Contact forces on a line: energy bounds for ABC with masses 4 : 1 : 6

Particles on a continuous line, at zero total momentum, have H = Σpᵢ²/2mᵢ − Σgᵢⱼ δ(xᵢ − xⱼ), with ħ = 1, masses m_A = 4, m_B = 1 and m_C = 6, and couplings g_AC = 3, g_BC = 4 and g_AB = 1, 2 or 5. Bound the bottom E of the spectrum of ABC, and test its stability.

Bounds given as decimals are rounded outwards (lower ones down, upper ones up), and decimal values of ε down. Percentages come from the printed numbers.

Pairs. If the kinetic energy is shared out as Σaᵢⱼpᵢⱼ², with pᵢⱼ conjugate to xᵢ − xⱼ, each attractive pair contributes at least −g²/4a. With μ the reduced mass, the naive a = 1/(4μ) drops the pairs' overall motion, and Hall and Post's a = (mᵢ + mⱼ)/(2μΣm) does not. Their optimized version also mixes spectators' momenta into each pᵢⱼ (particles are numbered alphabetically). Percentages are gaps to the best upper bound, relative to its size.
For g_AB = 1, the attractive pairs AB, AC and BC get a = (5/16, 5/48, 7/24) and E ≥ −4/5 − 108/5 − 96/7 = −1264/35 (76%), or a = (25/88, 25/132, 49/132) and E ≥ −22/25 − 297/25 − 528/49 ≥ −23.54 (15%). With p₁₂ = (p₁ − p₂)/2 + (11/36)p₃, p₁₃ = (p₁ − p₃)/2 − (1/5)p₂ and p₂₃ = (p₂ − p₃)/2 − (13/32)p₁, the shares can be a = (0.13511, 0.19902, 0.47774), rounded down, and E ≥ −21.53 (4.8%).
For g_AB = 2, the attractive pairs AB, AC and BC get a = (5/16, 5/48, 7/24) and E ≥ −16/5 − 108/5 − 96/7 = −1348/35 (61%), or a = (25/88, 25/132, 49/132) and E ≥ −88/25 − 297/25 − 528/49 ≥ −26.18 (9.7%). With p₁₂ = (p₁ − p₂)/2 + (17/60)p₃, p₁₃ = (p₁ − p₃)/2 − (3/20)p₂ and p₂₃ = (p₂ − p₃)/2 − (10/27)p₁, the shares can be a = (0.22465, 0.19069, 0.42212), rounded down, and E ≥ −25.73 (7.8%).
For g_AB = 5, the attractive pairs AB, AC and BC get a = (5/16, 5/48, 7/24) and E ≥ −20 − 108/5 − 96/7 = −1936/35 (48%), or a = (25/88, 25/132, 49/132) and E ≥ −22 − 297/25 − 528/49 ≥ −44.66 (19%). With p₁₂ = (p₁ − p₂)/2 + (1/4)p₃, p₁₃ = (p₁ − p₃)/2 and p₂₃ = (p₂ − p₃)/2 − (1/4)p₁, the shares can be a = (0.40816, 0.16326, 0.31292), rounded down, and E ≥ −41.88 (12%).

Orderings. Cut space into the orderings of the particles, and split each contact's g into shares y and y′ for the two orderings that meet there. In one ordering, give the particles numbers u that step up by y from left to right. Completing the squares |∂ᵢΨ + 2mᵢuᵢΨ|², with Σmu shifted to 0, absorbs those shares and leaves the energy ε = −2[Σmu² − (Σmu)²/Σm], so E ≥ min ε. One choice is y = g/2. Another is Barta's, 2mᵢuᵢ = −∂ᵢ ln ψ for ψ = exp(−Σκᵢⱼ|xᵢ − xⱼ|) with κ = μg, and then ε is ψ's local energy. Mirror images are counted together.
For g_AB = 1, κ = 4/5 (AB), 36/5 (AC) and 24/7 (BC).
ordering | ε for y = g/2 | 2mu from ψ | its ε
ABC | −350/11 | −8, −92/35, 372/35 | −20.87
ACB | −254/11 | −8, 132/35, 148/35 | −18.13
BAC | −158/11 | −148/35, −32/5, 372/35 | −23.48
Halving is limited by ABC, where u = (0, 1/2, 5/2) and E ≥ −2[151/4 − (31/2)²/11] = −350/11 (55%). Barta's choice is limited by BAC, and gives E ≥ −23.48 (14%).
For g_AB = 2, κ = 8/5 (AB), 36/5 (AC) and 24/7 (BC).
ordering | ε for y = g/2 | 2mu from ψ | its ε
ABC | −488/11 | −44/5, −64/35, 372/35 | −20.77
ACB | −254/11 | −44/5, 132/35, 176/35 | −23.51
BAC | −191/11 | −176/35, −28/5, 372/35 | −25.98
Halving is limited by ABC, where u = (0, 1, 3) and E ≥ −2[55 − 19²/11] = −488/11 (86%). Barta's choice is limited by BAC, and gives E ≥ −25.98 (8.9%).
For g_AB = 5, κ = 4 (AB), 36/5 (AC) and 24/7 (BC).
ordering | ε for y = g/2 | 2mu from ψ | its ε
ABC | −1070/11 | −56/5, 4/7, 372/35 | −884/35
ACB | −254/11 | −56/5, 132/35, 52/7 | −1556/35
BAC | −350/11 | −52/7, −16/5, 372/35 | −268/7
Halving is limited by ABC, where u = (0, 5/2, 9/2) and E ≥ −2[511/4 − (59/2)²/11] = −1070/11 (160%). Barta's choice is limited by ACB, and gives E ≥ −1556/35 (19%).

Best shares. Maximizing min ε, with y + y′ ≥ g at each contact, is a convex problem, whose solution is rounded here. The last column compares its multipliers with the orderings' probabilities in the best one-term trial state shown below, each rounded so that they add up to 1. For g_AB = 1:
ordering | y | ε | probability
ABC | −0.225, 2.119 | −20.59 | 0.184 / 0.185
ACB | 1.419, 1.881 | −20.57 | 0.438 / 0.465
BAC | 1.225, 1.581 | −20.59 | 0.378 / 0.350
So E ≥ −20.59, and with six decimals in y, E ≥ −20.579 (0.14%, 0.05 s).
For g_AB = 2:
ordering | y | ε | probability
ABC | 0.299, 1.847 | −23.89 | 0.189 / 0.206
ACB | 1.461, 2.153 | −23.87 | 0.432 / 0.434
BAC | 1.701, 1.539 | −23.90 | 0.379 / 0.360
So E ≥ −23.90, and with six decimals in y, E ≥ −23.881 (0.096%, 0.01 s).
For g_AB = 5:
ordering | y | ε | probability
ABC | 1.86, 0.94 | −37.70 | 0.206 / 0.236
ACB | 1.62, 3.06 | −37.60 | 0.405 / 0.365
BAC | 3.14, 1.38 | −37.77 | 0.389 / 0.399
So E ≥ −37.77, and with six decimals in y, E ≥ −37.69 (0.59%, 0.01 s).

Upper bounds. The state exp(−Σ c × gap between neighbours) is continuous if each rate c depends only on the two groups that the gap separates, and an ordering then has weight Π1/c, as does its mirror image.
For g_AB = 1, ψ has c = 8 (A|BC), 148/35 (B|AC) and 372/35 (C|AB), and the weighted mean of its unrounded ε gives E ≤ −20.50. A sum of six such terms gives −20.551 (0.5 s).
For g_AB = 2, ψ has c = 44/5 (A|BC), 176/35 (B|AC) and 372/35 (C|AB), and the weighted mean of its unrounded ε gives E ≤ −23.83. A sum of six such terms gives −23.858 (0.8 s).
For g_AB = 5, ψ has c = 56/5 (A|BC), 52/7 (B|AC) and 372/35 (C|AB), and the weighted mean of its ε gives E ≤ −37.21. Rates (12, 7.1, 11) give −37.28, and a sum of six such terms gives −37.47 (0.6 s).

Result. The same method bounds the fragments, whose energies are the break-up thresholds. For g_AB = 1, −20.579 ≤ E ≤ −20.551. The thresholds obey E(AC) ≥ −54/5, E(BC) ≥ −48/7 and E(AB) ≥ −2/5, so ABC is stable by at least 9.7. For g_AB = 2, −23.881 ≤ E ≤ −23.858. The thresholds obey E(AC) ≥ −54/5, E(BC) ≥ −48/7 and E(AB) ≥ −8/5, so ABC is stable by at least 13. For g_AB = 5, −37.69 ≤ E ≤ −37.47. The thresholds obey E(AC) ≥ −54/5, E(AB) ≥ −10 and E(BC) ≥ −48/7, so ABC is stable by at least 26.